Building Bazley's bound for ¹Σ⁺, ³Σ⁺ and ³Π in NLi⁸⁺ at R = 0.6 bohr

Two electrons move in the continuum around fixed nuclei: N and Li are a distance R apart, where R = 0.6. In atomic units Ĥ = h₁ + h₂ + 1/r₁₂, with h = −∇²/2 − 7/r_N − 3/r_Li. Energies omit the nuclear repulsion, 21/0.6 = 35. The point group is C∞v, of whose rotations about the z axis only multiples of 45° are used to sort the states. In each of the sectors ¹Σ⁺ (totally symmetric), ³Σ⁺ and ³Π (transforming like x), the levels are E₀ ≤ E₁ ≤ …, with each multiplet counted once. Which configurations carry the lower bound on E₀?

Bounds are rounded outwards (lower ones down, upper ones up). Gaps and percentages come from the printed numbers.

The states of h below −2.46 are counted by the eigenvalues above 1 of its Birman–Schwinger kernel. Expanding that in 1300 Sturmians, with a bound on the rest, shows that eigenvalue number 31 is at most 0.943, so there are only 30: 10×σ + 6×π + 3×δ + φ. Gaussian orbitals |i⟩ approximate those, and 7×σ + 3×π + δ more, marked °, allow for correlation. Bounds on their residuals prove h ≥ Σ eᵢ|i⟩⟨i| − 2.46(1 − P), where P projects on all 45. These are the main ones used below, with their radius about the centre of charge, their mean inverse distance from each kind of centre (which shows where they sit) and their e:

orbital | √⟨r²⟩ | ⟨1/r_N⟩ | ⟨1/r_Li⟩ | e
1σ | 0.298 | 6.95 | 1.74 | −29.590
2σ | 0.549 | 2.08 | 3.65 | −14.397
1π | 0.679 | 1.94 | 1.46 | −10.141
3σ | 0.883 | 1.89 | 1.02 | −9.023
4σ | 0.97 | 1.39 | 1.53 | −6.306
5σ | 1.3 | 1.00 | 1.27 | −5.868
2π | 1.1 | 1.12 | 1.18 | −5.679
3π | 1.5 | 0.94 | 0.79 | −4.837
6σ | 1.8 | 0.90 | 0.61 | −4.413
7σ | 2.0 | 0.73 | 0.79 | −3.432
6π | 2.7 | 0.55 | 0.49 | −2.818
10σ | 3.0 | 0.53 | 0.40 | −2.618
11σ° | 1.5 | 1.30 | 1.44 | −1.609
7π° | 1.5 | 1.68 | 1.01 | −0.873
13σ° | 1.6 | 1.67 | 1.41 | −0.465
9π° | 0.52 | 4.37 | 1.76 | 8.268
15σ° | 0.54 | 3.29 | 4.36 | 11.298
17σ° | 0.44 | 11.39 | 1.65 | 21.838

Without repulsion a configuration has its bare energy, the sum of its e. A state with an electron outside P is only known to lie above −29.590 − 2.46 = −32.050, a ceiling on every bound from these orbitals. Bazley's projection restores part of the repulsion: by Cauchy–Schwarz, 1/r₁₂ is at least the operator that is (Q r₁₂ Q)⁻¹ on a set Q of configurations and 0 elsewhere, so that replacement lowers every level. A bound is set either by an eigenvalue of the matrix inside Q or by something left outside. Q starts from the lowest configuration. Each later step adds the lowest one outside if that holds the bound down, and otherwise the one that gains most at that step. The first few give a certificate: with their bare energies D on a diagonal and a rounded matrix M ≥ Q r₁₂ Q, completing squares in D + M⁻¹ − x leaves as many negative ones as there are eigenvalues below x. That is done with the exact M⁻¹ and shown rounded, without terms under 0.0005, and rounding M and x can leave it a little below the table's row for the same configurations. The conclusions use each table's last row, and not these short certificates.

¹Σ⁺ has 17·18/2 (σ⊗σ) + 9·10/2 (π⊗π) + 4·5/2 (δ⊗δ) + 1·2/2 (φ⊗φ) = 209 configurations. From above, 128 correlated Gaussians give −54.9928, which leaves 4.1872 to recover from bare (1σ)².

added to Q | its bare energy | bound set by | E₀ ≥ | recovered
(1σ)² | −29.590 − 29.590 = −59.180 | Q's matrix | −56.012 | 75.7%
1σ 3σ | −29.590 − 9.023 = −38.613 | Q's matrix | −55.937 | 77.5%
1σ 17σ° | −29.590 + 21.838 = −7.752 | Q's matrix | −55.864 | 79.2%
1σ 2σ | −29.590 − 14.397 = −43.987 | Q's matrix | −55.799 | 80.7%
1σ 13σ° | −29.590 − 0.465 = −30.055 | Q's matrix | −55.770 | 81.4%
1σ 6σ | −29.590 − 4.413 = −34.003 | Q's matrix | −55.732 | 82.3%
1σ 10σ | −29.590 − 2.618 = −32.208 | Q's matrix | −55.693 | 83.3%
all 209 |  | Q's matrix | −55.294 | 92.8%

For the first three, with x = −55.869:

rows of M | rows of M⁻¹, to four decimals | diagonal of D + M⁻¹ − x
0.316  −0.078  −0.046 | 3.3240  0.3640  0.4779 | 0.0130
−0.078  0.778  −0.050 | 0.3640  1.3368  0.2335 | 18.5928
−0.046  −0.050  0.358 | 0.4779  0.2335  2.8873 | 51.0043

The quadratic form is about 51.004(v₃ + 0.009v₁ + 0.005v₂)² + 18.592(v₂ + 0.019v₁)² + 0.0015v₁². Outside Q nothing is below 1σ 2σ at −43.987, so E₀ ≥ −55.869, against the table's −55.864.

³Σ⁺ has 17·16/2 (σ⊗σ) + 9·8/2 (π⊗π) + 4·3/2 (δ⊗δ) = 178 configurations. From above, 256 correlated Gaussians give −42.3097, which leaves 1.6773 to recover from bare 1σ 2σ.

added to Q | its bare energy | bound set by | E₀ ≥ | recovered
1σ 2σ | −29.590 − 14.397 = −43.987 | Q's matrix | −42.511 | 88.0%
1σ 5σ | −29.590 − 5.868 = −35.458 | Q's matrix | −42.488 | 89.4%
1σ 4σ | −29.590 − 6.306 = −35.896 | Q's matrix | −42.475 | 90.1%
2σ 3σ | −14.397 − 9.023 = −23.420 | Q's matrix | −42.464 | 90.8%
1σ 11σ° | −29.590 − 1.609 = −31.199 | Q's matrix | −42.456 | 91.3%
1σ 7σ | −29.590 − 3.432 = −33.022 | Q's matrix | −42.445 | 91.9%
1σ 15σ° | −29.590 + 11.298 = −18.292 | Q's matrix | −42.435 | 92.5%
all 178 |  | Q's matrix | −42.332 | 98.7%

For the first three, with x = −42.477:

rows of M | rows of M⁻¹, to four decimals | diagonal of D + M⁻¹ − x
0.678  −0.123  0.087 | 1.5150  0.1335  −0.1238 | 0.0050
−0.123  1.313  −0.089 | 0.1335  0.7782  0.0595 | 7.7972
0.087  −0.089  0.969 | −0.1238  0.0595  1.0486 | 7.6296

The quadratic form is about 7.797(v₂ + 0.017v₁ + 0.008v₃)² + 7.629(v₃ − 0.016v₁)² + 0.0007v₁². Outside Q nothing is below 1σ 3σ at −38.613, so E₀ ≥ −42.477, against the table's −42.475.

³Π has 17·9 (σ⊗π) + 9·4 (π⊗δ) + 4·1 (δ⊗φ) = 193 configurations. From above, 256 correlated Gaussians give −38.0579, which leaves 1.6731 to recover from bare 1σ 1π.

added to Q | its bare energy | bound set by | E₀ ≥ | recovered
1σ 1π | −29.590 − 10.141 = −39.731 | Q's matrix | −38.288 | 86.2%
1σ 3π | −29.590 − 4.837 = −34.427 | Q's matrix | −38.247 | 88.7%
1σ 7π° | −29.590 − 0.873 = −30.463 | Q's matrix | −38.232 | 89.6%
1σ 6π | −29.590 − 2.818 = −32.408 | Q's matrix | −38.211 | 90.8%
1σ 9π° | −29.590 + 8.268 = −21.322 | Q's matrix | −38.196 | 91.7%
1σ 2π | −29.590 − 5.679 = −35.269 | Q's matrix | −38.183 | 92.5%
1π 3σ | −10.141 − 9.023 = −19.164 | Q's matrix | −38.172 | 93.2%
all 193 |  | Q's matrix | −38.083 | 98.5%

For the first three, with x = −38.235:

rows of M | rows of M⁻¹, to four decimals | diagonal of D + M⁻¹ − x
0.694  −0.180  −0.074 | 1.5074  0.2041  0.1270 | 0.0114
−0.180  1.444  −0.184 | 0.2041  0.7343  0.1279 | 4.5423
−0.074  −0.184  1.174 | 0.1270  0.1279  0.8798 | 8.6518

The quadratic form is about 8.652(v₃ + 0.015v₁ + 0.015v₂)² + 4.540(v₂ + 0.045v₁)² + 0.0005v₁². Outside Q nothing is below 1σ 2π at −35.269, so E₀ ≥ −38.235, against the table's −38.232.

Taking out of the full Q every configuration with an orbital of one symmetry lowers the bounds by:

orbitals | ¹Σ⁺ | ³Σ⁺ | ³Π
σ | 3.886 (to bare (1σ)²) | 1.655 (to bare 1σ 2σ) | 1.648 (to bare 1σ 1π)
π | 0.118 | 0.016 | 1.648 (to bare 1σ 1π)
δ | 0.001 | under 0.001 | 0.018
φ | under 0.001 | unused | under 0.001

The full bounds took 15 s. In the vector that attains each (uncertified), the slack comes from the projected repulsion and from replacing h by e. Those two parts reach from the unrounded bound up to that vector's own true energy, and so need not add up to the gap to the Gaussians' upper bound. That gap is also given relative to the ionization energy (the ion's ground energy, from a separate trial function, less this level's upper bound: −29.585 + 54.992 = 25.407 for ¹Σ⁺, −29.585 + 42.309 = 12.724 for ³Σ⁺, −29.585 + 38.057 = 8.472 for ³Π).

sector | leading weights | true − projected repulsion | ⟨h₁ + h₂⟩ − bare | gap
¹Σ⁺ | (1σ)² 0.995, 1σ 2σ 0.0016, 1σ 3σ 0.0011 | 4.0884 − 3.7869 = 0.3015 | 0.0152 | 0.3012 (1.2%)
³Σ⁺ | 1σ 2σ 0.997, 1σ 5σ 0.00078, 1σ 4σ 0.00063 | 1.6405 − 1.6283 = 0.0122 | 0.0123 | 0.0223 (0.18%)
³Π | 1σ 1π 0.992, 1σ 3π 0.0044, 1σ 2π 0.0017 | 1.6150 − 1.5963 = 0.0187 | 0.0090 | 0.0251 (0.30%)